Cutting an acyclic C₁₃H₁₅ radical into fragments: lower bounds in the Hubbard model

The molecule is C₁₃H₁₅, with the SMILES [CH2]C(=C)C(C=C)=CC(=C)C=CC=C. Its 13 carbons, numbered in that order, have one π orbital each, and the 12 bonds are 1–2–3, 4–5–6, 7–8–9, 10–11–12–13, 2–4, 4–7 and 8–10. The Hamiltonian is H = −t Σ hᵢⱼ + U Σ nᵢ↑nᵢ↓, where hᵢⱼ = Σσ (c†ᵢσ cⱼσ + h.c.) hops along a bond. Here t = 1 and U = 3, so energies are in units of t.

We bound E₀, the lowest energy of this finite lattice model with 13 π electrons, using interacting pieces of at most six atoms.

Bounds are rounded outwards (lower ones down, upper ones up), unless marked “about”. Gaps and percentages come from the printed numbers.

From above, the best determinant found gives −7.015 and a matrix-product state of bond dimension 200 gives E₀ ≤ −8.223, with a hopping energy of −12.9. For a lower bound, put xᵢ = nᵢ − 1 and qᵢ = xᵢ²/2. Since Σxᵢ = 0, the on-site terms equal 3Σqᵢ. If H is cut into pieces, E₀ is at least the sum of their lowest eigenvalues, each taken over all electron numbers N and spins S (Anderson's bound).

Start with the bonds. Each term is shared equally among those of the 12 pieces that contain it. Like pieces share a row.

piece | how many | N, S | energy ≥
−h₁₂ + 3q₁ + q₂ | 3 | 2, 0 | −1.23607
−h₂₄ + q₂ + q₄ | 1 | 2, 0 | −1.56156
−h₄₅ + q₄ + (3/2)q₅ | 4 | 2, 0 | −1.47039
−h₅₆ + (3/2)q₅ + 3q₆ | 2 | 2, 0 | −1.16970
−h₁₀,₁₁ + (3/2)(q₁₀ + q₁₁) | 2 | 2, 0 | −1.38601

So E₀ ≥ −3×1.23607 − 1.56156 − 4×1.47039 − 2×1.16970 − 2×1.38601 = −16.26275. The pieces' ground states disagree: ⟨q₂⟩ is 0.138 in {1, 2} but 0.189 in {2, 4} (the symmetry-averaged trial state has 0.150). Moving a little of a term to the piece where it contributes the higher energy raises the sum.

The next table tunes the shares, then adds a free-electron piece that spans the whole graph (its minimum is −Σ|one-electron levels|), and then lets overlapping pieces trade terms Sᵢ·Sⱼ, xᵢxⱼ and longer hops that cancel in the sum. A piece that lies inside a larger one is dropped.

pieces | how many | atoms in each | equal | tuned | free piece | trades | gap/hopping energy | seconds
bonds | 12 | 2 | −16.263 | −16.155 | −12.363 | −12.363 | 32% | 2.2
stars (an atom and its neighbours) | 8 | 3–4 | −10.018 | −8.959 | −8.959 | −8.933 | 5.5% | 3.3
connected triples | 14 | 3 | −11.112 | −10.164 | −9.965 | −9.892 | 13% | 3.8
connected sets of four | 17 | 4 | −11.187 | −8.892 | −8.892 | −8.726 | 3.9% | 11
bonds with all their neighbours | 7 | 4–6 | −10.136 | −8.704 | −8.704 | −8.554 | 2.6% | 12

For the bonds with all their neighbours, the three steps remove 75%, 0% and 8% of the equal shares' gap. Without the free piece, the tuned bonds do worse than simply dropping U, which gives about −15.13.

Here is a whole certificate on the bonds with all their neighbours, with the shares from the column “tuned” rounded. One piece is left with no terms. A piece's slack is its mean in the trial state less its bound.

piece | copies | N, S | energy ≥ | slack
−(h₁₂ + h₂₃) − 0.8h₂₄ − 0.2h₄₅ − 0.3h₄₇ + 3(q₁ + q₂ + q₃) + 1.5q₄ + 0.1q₇ | 1 | 6, 0 | −2.210 | 0.075
−0.2h₂₄ − 0.8h₄₅ − 0.3h₄₇ − h₅₆ + 1.4q₄ + 3(q₅ + q₆) + 0.4q₇ | 1 | 5, 1/2 | −1.722 | 0.075
−0.4h₄₇ − 0.7h₇₈ − 0.6h₈₉ − 0.3h₈,₁₀ + 0.1q₄ + 2.6q₇ + 1.7(q₈ + q₉) | 1 | 5, 1/2 | −1.430 | 0.127
−0.3h₇₈ − 0.4h₈₉ − 0.6h₈,₁₀ − 0.5h₁₀,₁₁ − 0.1q₇ + 1.4q₈ + 1.3q₉ + 2.6q₁₀ + 0.3q₁₁ | 1 | 5, 1/2 | −1.332 | 0.132
−0.1(h₈,₁₀ + h₁₁,₁₂) − 0.2h₁₀,₁₁ − 0.1q₈ + 0.8q₁₀ + 0.6q₁₁ + 0.1q₁₂ | 1 | 4, 0 | −0.303 | 0.053
−0.3h₁₀,₁₁ − 0.9h₁₁,₁₂ − h₁₂,₁₃ − 0.4q₁₀ + 2.1q₁₁ + 2.9q₁₂ + 3q₁₃ | 1 | 4, 0 | −1.738 | 0.049

So E₀ ≥ −2.210 − 1.722 − 1.430 − 1.332 − 0.303 − 1.738 = −8.735. The slacks add up to 0.511, which is this certificate's gap up to rounding, and 26% of that lies in the piece on {7, 8, 9, 10, 11}. The best entry in the table of all the cuts gives −8.554 ≤ E₀ ≤ −8.223.